A sum of squares for free fermions on an open chain of six sites

The c are fermion operators, and n = c†c. There are N particles. Enclose the lowest eigenvalue E₀ of
  (a) H = 4n₃ + 4n₄ − (c†₁c₂ + c†₂c₃ + c†₃c₄ + c†₄c₅ + c†₅c₆ + h.c.); N = 4
  (b) H = 2n₁ + 2n₆ − (2c†₁c₂ + c†₂c₃ + c†₃c₄ + c†₄c₅ + 2c†₅c₆ + h.c.); N = 4

Bounds are rounded outwards (lower ones down, upper ones up). Unless stated otherwise, percentages come from the rounded numbers as printed.

(a) The aim is to write the energy as a constant plus squares A†A, whose means cannot be negative. H is unchanged by complex conjugation and the site permutation (1 6)(2 5)(3 4). Average the ground state over the group that these generate, and write ≃ between operators that then have equal means. Then H ≃ 8n₃ − 4c†₁c₂ − 4c†₂c₃ − 2c†₃c₄. Take
  A₁ = c₁ − 3c₃ + 19c₄ − 5c₅ + c₆
    A₁†A₁ = n₁ + 9n₃ + 361n₄ + 25n₅ + n₆ − (3c†₁c₃ − 19c†₁c₄ + 5c†₁c₅ − c†₁c₆ + 57c†₃c₄ − 15c†₃c₅ + 3c†₃c₆ + 95c†₄c₅ − 19c†₄c₆ + 5c†₅c₆ + h.c.) ≃ 2n₁ + 25n₂ + 370n₃ − 10c†₁c₂ + 32c†₁c₃ + 32c†₁c₄ − 10c†₁c₅ + 2c†₁c₆ − 190c†₂c₃ + 30c†₂c₄ − 114c†₃c₄
  A₂ = c†₁ + 4c†₂ + 2c†₃ − c†₆
    A₂†A₂ = 22 − n₁ − 16n₂ − 4n₃ − n₆ − (4c†₁c₂ + 2c†₁c₃ − c†₁c₆ + 8c†₂c₃ − 4c†₂c₆ − 2c†₃c₆ + h.c.) ≃ 22 − 2n₁ − 16n₂ − 4n₃ − 8c†₁c₂ − 4c†₁c₃ + 4c†₁c₄ + 8c†₁c₅ + 2c†₁c₆ − 16c†₂c₃
  A₃ = 7c†₁ + 8c†₂ + c†₃ + c†₄
    A₃†A₃ = 115 − 49n₁ − 64n₂ − n₃ − n₄ − (56c†₁c₂ + 7c†₁c₃ + 7c†₁c₄ + 8c†₂c₃ + 8c†₂c₄ + c†₃c₄ + h.c.) ≃ 115 − 49n₁ − 64n₂ − 2n₃ − 112c†₁c₂ − 14c†₁c₃ − 14c†₁c₄ − 16c†₂c₃ − 16c†₂c₄ − 2c†₃c₄
  (Σn − 4) ≃ −4 + 2n₁ + 2n₂ + 2n₃, whose mean is 0
Let W = A₁†A₁ + A₂†A₂ + 2A₃†A₃ + 59(Σn − 4), and compare it with the energy term by term:
operator | coefficient in W | in 60H
c†₁c₂ | −10 − 8 + 2·(−112) = −242 | −240
c†₂c₃ | −190 − 16 + 2·(−16) = −238 | −240
c†₃c₄ | −114 + 2·(−2) = −118 | −120
n₃ | 370 − 4 + 2·(−2) + 59·2 = 480 | 480
n₁ | 2 − 2 + 2·(−49) + 59·2 = 20 | 0
c†₁c₃ | 32 − 4 + 2·(−14) = 0 | 0
c†₁c₄ | 32 + 4 + 2·(−14) = 8 | 0
c†₁c₅ | −10 + 8 = −2 | 0
c†₁c₆ | 2 + 2 = 4 | 0
c†₂c₄ | 30 + 2·(−16) = −2 | 0
n₂ | 25 − 16 + 2·(−64) + 59·2 = −1 | 0
1 | 22 + 2·115 + 59·(−4) = 16 | 0
So 60H ≃ W − 16 − 20n₁ + n₂ + 2c†₁c₂ − 8c†₁c₄ + 2c†₁c₅ − 4c†₁c₆ − 2c†₂c₃ + 2c†₂c₄ − 2c†₃c₄. As ⟨W⟩ ≥ 0 and products of n's have means in [0, 1] and the other terms in [−½, ½], E₀ ≥ (−16 − 20 − 1 − 4 − 1 − 2 − 1 − 1 − 1)/60 = −47/60 ≥ −0.7834.

For an upper bound, take the product (unnormalized; a ket lists its sites' occupations, and its own creation operators stand in the order of those sites):
  4|110⟩ + |101⟩ on sites 1, 2 and 3, with ⟨c†₁c₂⟩ = 0, ⟨c†₂c₃⟩ = 4/17, ⟨n₃⟩ = 1/17
  |101⟩ + 4|011⟩ on sites 4, 5 and 6, with ⟨c†₄c₅⟩ = 4/17, ⟨c†₅c₆⟩ = 0, ⟨n₄⟩ = 1/17
The blocks are created one after another. Between two of them, hopping has mean 0, and densities are independent. This gives −4·(4/17) = −16/17 from the hopping and 8·(1/17) = 8/17 from the site terms. So ⟨H⟩ = −8/17 ≤ −0.4705.

Hence −0.7834 ≤ E₀ ≤ −0.4705, a gap of 33% of the energy that the trial state gains by hopping (0.941). Numerically (uncertified) E₀ ≈ −0.5298, so the lower bound has 81% of the slack. Of the unrounded lower bound's slack in the ground state, in shares rounded to add up, the squares in turn hold 4%, 7%, 11%, and the leftover terms 78%.

(b) Average as before. Then H ≃ 4n₁ − 8c†₁c₂ − 4c†₂c₃ − 2c†₃c₄. Take
  A₁ = 3c†₅ + 2c†₆
    A₁†A₁ = 13 − 9n₅ − 4n₆ − (6c†₅c₆ + h.c.) ≃ 13 − 4n₁ − 9n₂ − 12c†₁c₂
  A₂ = 2c†₂ + 6c†₃ + c†₄
    A₂†A₂ = 41 − 4n₂ − 36n₃ − n₄ − (12c†₂c₃ + 2c†₂c₄ + 6c†₃c₄ + h.c.) ≃ 41 − 4n₂ − 37n₃ − 24c†₂c₃ − 4c†₂c₄ − 12c†₃c₄
  (Σn − 4) ≃ −4 + 2n₁ + 2n₂ + 2n₃, whose mean is 0
Let W = 4A₁†A₁ + A₂†A₂ + 20(Σn − 4):
operator | in W | in 6H
c†₁c₂ | 4·(−12) = −48 | −48
c†₂c₃ | −24 | −24
c†₃c₄ | −12 | −12
n₁ | 4·(−4) + 20·2 = 24 | 24
n₂ | 4·(−9) − 4 + 20·2 = 0 | 0
c†₂c₄ | −4 | 0
n₃ | −37 + 20·2 = 3 | 0
1 | 4·13 + 41 + 20·(−4) = 13 | 0
So 6H ≃ W − 13 − 3n₃ + 4c†₂c₄. Thus E₀ ≥ (−13 − 3 − 2)/6 = −3.

For an upper bound, take the product:
  |110⟩ + 4|101⟩ + 6|011⟩ on sites 1, 2 and 3, with ⟨c†₁c₂⟩ = 24/53, ⟨c†₂c₃⟩ = 4/53, ⟨n₁⟩ = 17/53
  6|110⟩ + 4|101⟩ + |011⟩ on sites 4, 5 and 6, with ⟨c†₄c₅⟩ = 4/53, ⟨c†₅c₆⟩ = 24/53, ⟨n₆⟩ = 17/53
This gives −8·(24/53) − 4·(4/53) = −208/53 from the hopping and 4·(17/53) = 68/53 from the site terms. So ⟨H⟩ = −140/53 ≤ −2.6415.

Hence −3 ≤ E₀ ≤ −2.6415, a gap of 9.1% of the energy that the trial state gains by hopping (3.925). Numerically E₀ ≈ −2.6642, so the lower bound has 94% of the slack. The squares hold under 1%, 1%, and the leftover terms 99%.